Is there a complete gap above band 8 of a hexagonal lattice with space group P6₃/mmc?

An atom in the infinite continuum has H = −∇² + V with

V = −1.5 [sin x − sin y − sin(x − y)] sin z.

The coordinates are the phases bᵢ·r of the cell's reciprocal basis, so ∇² = ∂x² + ∂x∂y + ∂y² + 0.5∂z², with energies in units of ħ²b₁²/2m. Reciprocal vectors G = (h, j, l) have integer entries, and |G|² = h² + hj + j² + 0.5l². Bound Δ = min E₉(k) − max E₈(k), over the whole Brillouin zone of the primitive cell.

Bounds are rounded outwards (lower ones down, upper ones up), and squared distances are rounded up. Percentages and bounds on Δ come from the printed numbers, unless marked “before rounding” or “by slope”.

Term by term V ≥ −(1.5×3) = −4.5, and subdividing the cell proves V ≥ v = −3.9. Treated as separate oscillators (uncertified), the wells give Δ ≈ 2.0.

well at (in units of π) | per primitive cell | V | curvatures κ | quanta √(2κ) | lowest level
(2/3, 4/3, 1/2) | 2 | −3.90 | 1.95, 1.95, 1.95 | 1.97, 1.97, 1.97 | −0.95

Symmetry and time reversal leave 1/24 of the zone, a polyhedron with corners Γ = (0, 0, 0), A = (0, 0, 1/2), M = (1/2, 0, 0), K = (1/3, 1/3, 0), L = (1/2, 0, 1/2) and H = (1/3, 1/3, 1/2), where |k|² ≤ 11/24. Plane waves up to a cutoff give upper bounds. On the rest H(k) ≥ d(G) = (|G| − |k|max)² − 3.9. If every d exceeds 1, subtracting Σ V|G⟩⟨G|V/(d − 1) over them (Schur) gives a lower matrix, whose levels below 1 are lower bounds at every k. Where a coarse search puts the edges, the two matrices give:

G² up to | waves | least d | E₈ at Γ | E₉ at Γ
2 | 23 | (√3 − 0.677)² − 3.9 ≈ −2.8 | ≤ 0.6637, no lower bound | ≤ 0.7981, no lower bound
4.5 | 73 | (√5 − 0.677)² − 3.9 ≈ −1.5 | ≤ 0.4901, no lower bound | ≤ 0.6385, no lower bound
7.5 | 157 | (√8 − 0.677)² − 3.9 ≈ 0.7 | ≤ 0.3983, no lower bound | ≤ 0.4454, no lower bound
11.5 | 273 | (√12 − 0.677)² − 3.9 ≈ 3.9 | [0.3794, 0.3822] | [0.4381, 0.4394]
16 | 443 | (√16.5 − 0.677)² − 3.9 ≈ 7.6 | [0.38131, 0.38146] | [0.438999, 0.439067]

With 443 waves, the symmetry points and corners show that Δ ≤ 0.4391 − 0.3813 = 0.0578:

k | levels for V = 0 | lower bands, roughly | E₈ | E₉
Γ | 0, 1/2 (×2), 1 (×6) | −1.281, −1.240, 0.056, 0.204, 0.204, 0.241, 0.241 | [0.3813, 0.3815] | [0.4389, 0.4391]
A | 1/8 (×2), 9/8 (×14) | −1.261, −1.261, 0.163, 0.163, 0.224, 0.224, 0.224 | [0.2241, 0.2244] | [0.6813, 0.6815]
M | 1/4 (×2), 3/4 (×6), 5/4 (×4) | −1.262, −1.250, 0.017, 0.137, 0.168, 0.181, 0.256 | [0.2823, 0.2825] | [0.8248, 0.8250]
K | 1/3 (×3), 5/6 (×6) | −1.255, −1.255, −0.006, 0.181, 0.181, 0.215, 0.215 | [0.2241, 0.2244] | [0.7368, 0.7370]
L | 3/8 (×4), 7/8 (×4), 11/8 (×4) | −1.256, −1.256, 0.049, 0.049, 0.200, 0.200, 0.272 | [0.2715, 0.2719] | [0.7777, 0.7782]
H | 11/24 (×6), 35/24 (×12) | −1.255, −1.255, 0.083, 0.083, 0.106, 0.106, 0.324 | [0.3237, 0.3243] | [0.8948, 0.8954]

In between, use that H(k) − |k|² is affine in k. Cut the domain into eight cells and freeze the eight lowest states of each centre. Their top Ritz value is at least E₈ and convex in k, so the corners prove E₈ ≤ 0.5197:

corners (worst 6 cells) | top Ritz value there
Γ, A, L, (1/6, 1/6, 1/4) | 0.5114, 0.3877, 0.5197, 0.3722
Γ, M, (1/4, 0, 1/4), (1/6, 1/6, 1/4) | 0.4963, 0.3804, 0.3500, 0.3596
Γ, M, (1/6, 1/6, 0), (1/6, 1/6, 1/4) | 0.4931, 0.3876, 0.3377, 0.3782
(1/6, 1/6, 1/4), M, K, H | 0.3965, 0.4269, 0.3045, 0.4779
(1/6, 1/6, 1/4), A, L, H | 0.3734, 0.4775, 0.3714, 0.4524
(1/6, 1/6, 1/4), M, L, H | 0.3736, 0.4491, 0.3728, 0.4576

For E₉, cut the domain afresh, and in each cell add to the lower matrix a large multiple of the projector on the centre's eight lowest states. That has rank eight, so the least eigenvalue μ is still at most E₉. For any point c, μ − |k − c|² is concave in k, so its least value at the corners bounds the whole cell. With rounded entries this gives E₉ ≥ 0.3696:

corners (worst 6 cells) | μ there | c | squared distance to c | least difference
Γ, M, (1/4, 0, 1/4), (1/6, 1/6, 1/4) | 0.3696, 0.7527, 0.6440, 0.6681 | Γ | 0, 0.2500, 0.0938, 0.1146 | 0.3696
Γ, A, L, H | 0.3746, 0.5587, 0.6883, 0.7608 | (0.03, 0.02, 0.04) | 0.0027, 0.1077, 0.3177, 0.3911 | 0.3697
Γ, (1/4, 0, 0), (1/6, 1/6, 0), (1/6, 1/6, 1/4) | 0.3788, 0.6246, 0.6824, 0.6816 | Γ | 0, 0.0625, 0.0834, 0.1146 | 0.3788
(1/4, 0, 0), M, (1/6, 1/6, 0), (1/6, 1/6, 1/4) | 0.6346, 0.7865, 0.6754, 0.6630 | (0.23, 0.04, 0.06) | 0.0030, 0.0655, 0.0139, 0.0301 | 0.6316
(1/4, 0, 1/4), M, L, (1/6, 1/6, 1/4) | 0.6407, 0.7478, 0.6992, 0.6528 | (0.28, 0.03, 0.3) | 0.0040, 0.0877, 0.0627, 0.0173 | 0.6355
(1/6, 1/6, 1/4), M, K, H | 0.6681, 0.7546, 0.6875, 0.8180 | (0.24, 0.24, 0.15) | 0.0212, 0.0741, 0.0374, 0.0874 | 0.6469

Conversely, E₈ ≥ 0.38131 at Γ and E₉ ≤ 0.439067 there too, so Δ ≤ 0.057757. The slack is the distance to that, as a share of its size. Now bisect the worst cell repeatedly, each half keeping its parent's bound if that is better. Here the corner values and distances aren't rounded. For comparison, the last column uses only that √(E + 3.9) has slope at most 1 in k, with at least as many cells.

cells | max E₈ ≤ | min E₉ ≥ | Δ ≥ | slack | time | Δ ≥, by slope
3 + 3 | 0.6302 | 0.3424 | −0.2878 | 598% | 0.4 s | −3.1151
8 + 8 | 0.5197 | 0.3696 | −0.1501 | 360% | 1.2 s | −2.3809
40 + 40 | 0.4045 | 0.4355 | 0.0310 | 46% | 7.2 s | −1.1554
200 + 200 | 0.38146 | 0.43899 | 0.05753 | 0.39% | 38 s | −0.4964

So 0.05753 ≤ Δ ≤ 0.057757, and the gap is complete. Before rounding, the cutoff's uncertainty in the two levels behind the upper bound makes up nearly all of this interval. Discarding the cells whose bounds rule them out puts the maximum within 0.063 of Γ and the minimum within 0.0056 of Γ, up to symmetry. The oscillator estimate is about 35 times the gap.

The same proof at other depths gives:

V scaled by | max E₈ | min E₉ | Δ
0.25 | [1.2644, 1.2652] | [0.8282, 0.8283] | [−0.4370, −0.4361]
0.5 | [1.0099, 1.0229] | [0.8123, 0.8124] | [−0.2106, −0.1975]
0.75 | [0.7380, 0.7399] | [0.7364, 0.7377] | [−0.0035, −0.0003]
1 | [0.38131, 0.38146] | [0.43899, 0.439067] | [0.05753, 0.057757]

The gap opens between 0.75 and 1 times this depth.